Testing a local energy checked on a grid for a well between two plateaus

(a) A particle on the line has H = −d²/dx² + V with V = −(1/2) tanh³x + 12 tanh²x (ħ²/2m = 1). E₀ is its lowest energy. Put t = tanh x ∈ (−1, 1), so that t′ = 1 − t² and V = 12t² − t³/2, which tends to 25/2 on the left and 23/2 on the right. Let C be the least value of Hξ/ξ at t = −1/2, 0 and 1/2, where ξ > 0 has −ξ′/ξ = 26t³/5 + 16t/5. Prove or refute the claim E₀ ≥ C.
(b) A particle on the line has H = −d²/dx² + V with V = −2 tanh³x + 12 tanh²x (ħ²/2m = 1). Put t = tanh x ∈ (−1, 1), so that t′ = 1 − t² and V = 12t² − 2t³, which tends to 14 on the left and 10 on the right. Let C be the least value of Hξ/ξ at t = −1/2, 0 and 1/2, where ξ > 0 has −ξ′/ξ = 11t³/2 + 25t/8. The rest is as in (a).
(c) A particle on the line has H = −d²/dx² + V with V = −4 tanh³x + 12 tanh²x (ħ²/2m = 1). Put t = tanh x ∈ (−1, 1), so that t′ = 1 − t² and V = 12t² − 4t³, which tends to 16 on the left and 8 on the right. Let C be the least value of Hξ/ξ at t = −1/2, 0 and 1/2, where ξ > 0 has −ξ′/ξ = 7t³ + 3t. The rest is as in (a).

Bounds are rounded outwards (lower ones down, upper ones up). Gaps and percentages come from the rounded numbers as printed.

(a) The local energy is 12t² − t³/2 + (−78t⁴/5 + 62t²/5 + 16/5) − (676t⁶/25 + 832t⁴/25 + 256t²/25) = −676t⁶/25 − 1222t⁴/25 − t³/2 + 354t²/25 + 16/5, with the values
  t = −1/2: −169/400 − 611/200 + 1/16 + 177/50 + 16/5 = 133/40
  t = 0: 16/5
  t = 1/2: −169/400 − 611/200 − 1/16 + 177/50 + 16/5 = 16/5
so C = 16/5 = 3.2. But as t → 1 it tends to −676/25 − 1222/25 − 1/2 + 354/25 + 16/5 = −2953/50, which is lower, so Barta's inequality with ξ does not give C.

Take ψ = φ = sech³x, so that ψ′/φ = −3t. Averaging over the normalized φ², (n + 6)⟨tⁿ⁺¹⟩ = n⟨tⁿ⁻¹⟩, so ⟨t²⟩ = 1/7 and ⟨t³⟩ = 0. Then
  kinetic = ⟨9t²⟩ = 9/7
  potential = ⟨−t³/2 + 12t²⟩ = 12/7
and E₀ ≤ 9/7 + 12/7 = 3. That is less than C, so the claim is false.

A valid lower bound. For real W(x), integrating ‖ψ′ + Wψ‖² by parts gives H = A†A + U, with A = d/dx + W and U = V + W′ − W². As A†A ≥ 0, E₀ ≥ inf U, and a number lies under U if the difference can be written with no negative term. With W = at, U = −t³/2 + (−a² − a + 12)t² + a, and inf U is largest near a = 2.93. For W = 35t/12,
  W′ = 35/12 − 35t²/12 and W² = 1225t²/144
  U = −t³/2 + 83t²/144 + 35/12
  U − 35/12 = 83t²/144 − t³/2 = t²(83/144 − t/2) ≥ 0
so E₀ ≥ 35/12 > 2.916.

So 2.916 ≤ E₀ ≤ 3.000, a gap of 2.8% of the zero-point energy. Numerically (uncertified) E₀ ≈ 2.9990. On the same scale the lower bound misses it by 2.8%, and the upper by 0.033%. C = 3.2 lies above the numerical E₀ by 6.7% of that scale.

(b) The local energy is 12t² − 2t³ + (−33t⁴/2 + 107t²/8 + 25/8) − (121t⁶/4 + 275t⁴/8 + 625t²/64) = −121t⁶/4 − 407t⁴/8 − 2t³ + 999t²/64 + 25/8, with the values
  t = −1/2: −121/256 − 407/128 + 1/4 + 999/256 + 25/8 = 29/8
  t = 0: 25/8
  t = 1/2: −121/256 − 407/128 − 1/4 + 999/256 + 25/8 = 25/8
so C = 25/8 = 3.125. But as t → 1 it tends to −121/4 − 407/8 − 2 + 999/64 + 25/8 = −4121/64, which is lower, so Barta's inequality with ξ does not give C.

Take ψ = φ = sech³x, so that ψ′/φ = −3t. Averaging over the normalized φ², (n + 6)⟨tⁿ⁺¹⟩ = n⟨tⁿ⁻¹⟩, so ⟨t²⟩ = 1/7 and ⟨t³⟩ = 0. Then
  kinetic = ⟨9t²⟩ = 9/7
  potential = ⟨−2t³ + 12t²⟩ = 12/7
and E₀ ≤ 9/7 + 12/7 = 3. That is less than C, so the claim is false.

A valid lower bound. With W = bt³ + at, U = −b²t⁶ − (2ab + 3b)t⁴ − 2t³ + (−a² − a + 3b + 12)t² + a, and inf U is largest near a = 2.83 and b = −0.198. For W = 14t/5 − t³/5,
  W′ = 3t⁴/5 − 17t²/5 + 14/5 and W² = t⁶/25 − 28t⁴/25 + 196t²/25
  U = −t⁶/25 + 43t⁴/25 − 2t³ + 19t²/25 + 14/5
  U − 14/5 = −t⁶/25 + 43t⁴/25 − 2t³ + 19t²/25 = (25/19)t²(t − 19/25)² + (1/25)t⁴(t + 1)(1 − t) + 173t⁴/475 ≥ 0
so E₀ ≥ 14/5 = 2.8.

So 2.800 ≤ E₀ ≤ 3.000, a gap of 6.7% of the zero-point energy. Numerically (uncertified) E₀ ≈ 2.9839. On the same scale the lower bound misses it by 6.2%, and the upper by 0.54%. C = 3.125 lies above the numerical E₀ by 4.7% of that scale.

(c) The local energy is 12t² − 4t³ + (−21t⁴ + 18t² + 3) − (49t⁶ + 42t⁴ + 9t²) = −49t⁶ − 63t⁴ − 4t³ + 21t² + 3, with the values
  t = −1/2: −49/64 − 63/16 + 1/2 + 21/4 + 3 = 259/64
  t = 0: 3
  t = 1/2: −49/64 − 63/16 − 1/2 + 21/4 + 3 = 195/64
so C = 3. But as t → 1 it tends to −49 − 63 − 4 + 21 + 3 = −92, which is lower, so Barta's inequality with ξ does not give C.

Take ψ = φ = e^(x/4) sech³x, so that ψ′/φ = 1/4 − 3t. Averaging over the normalized φ², (n + 6)⟨tⁿ⁺¹⟩ = n⟨tⁿ⁻¹⟩ + (1/2)⟨tⁿ⟩, so ⟨t⟩ = 1/12, ⟨t²⟩ = 25/168 and ⟨t³⟩ = 27/896. Then
  kinetic = ⟨9t² − 3t/2 + 1/16⟩ = 75/56 − 1/8 + 1/16 = 143/112
  potential = ⟨−4t³ + 12t²⟩ = −27/224 + 25/14 = 373/224
and E₀ ≤ 143/112 + 373/224 = 659/224 < 2.942. That is less than C, so the claim is false.

A valid lower bound. With W = bt³ + at, U = −b²t⁶ − (2ab + 3b)t⁴ − 4t³ + (−a² − a + 3b + 12)t² + a, and inf U is largest near a = 2.63 and b = −0.409. For W = 13t/5 − 2t³/5,
  W′ = 6t⁴/5 − 19t²/5 + 13/5 and W² = 4t⁶/25 − 52t⁴/25 + 169t²/25
  U = −4t⁶/25 + 82t⁴/25 − 4t³ + 36t²/25 + 13/5
  U − 13/5 = −4t⁶/25 + 82t⁴/25 − 4t³ + 36t²/25 = (25/9)t²(t − 18/25)² + (4/25)t⁴(t + 1)(1 − t) + 77t⁴/225 ≥ 0
so E₀ ≥ 13/5 = 2.6.

So 2.600 ≤ E₀ ≤ 2.942, a gap of 12% of the zero-point energy. Numerically (uncertified) E₀ ≈ 2.9331. On the same scale the lower bound misses it by 11%, and the upper by 0.30%. C = 3 lies above the numerical E₀ by 2.3% of that scale.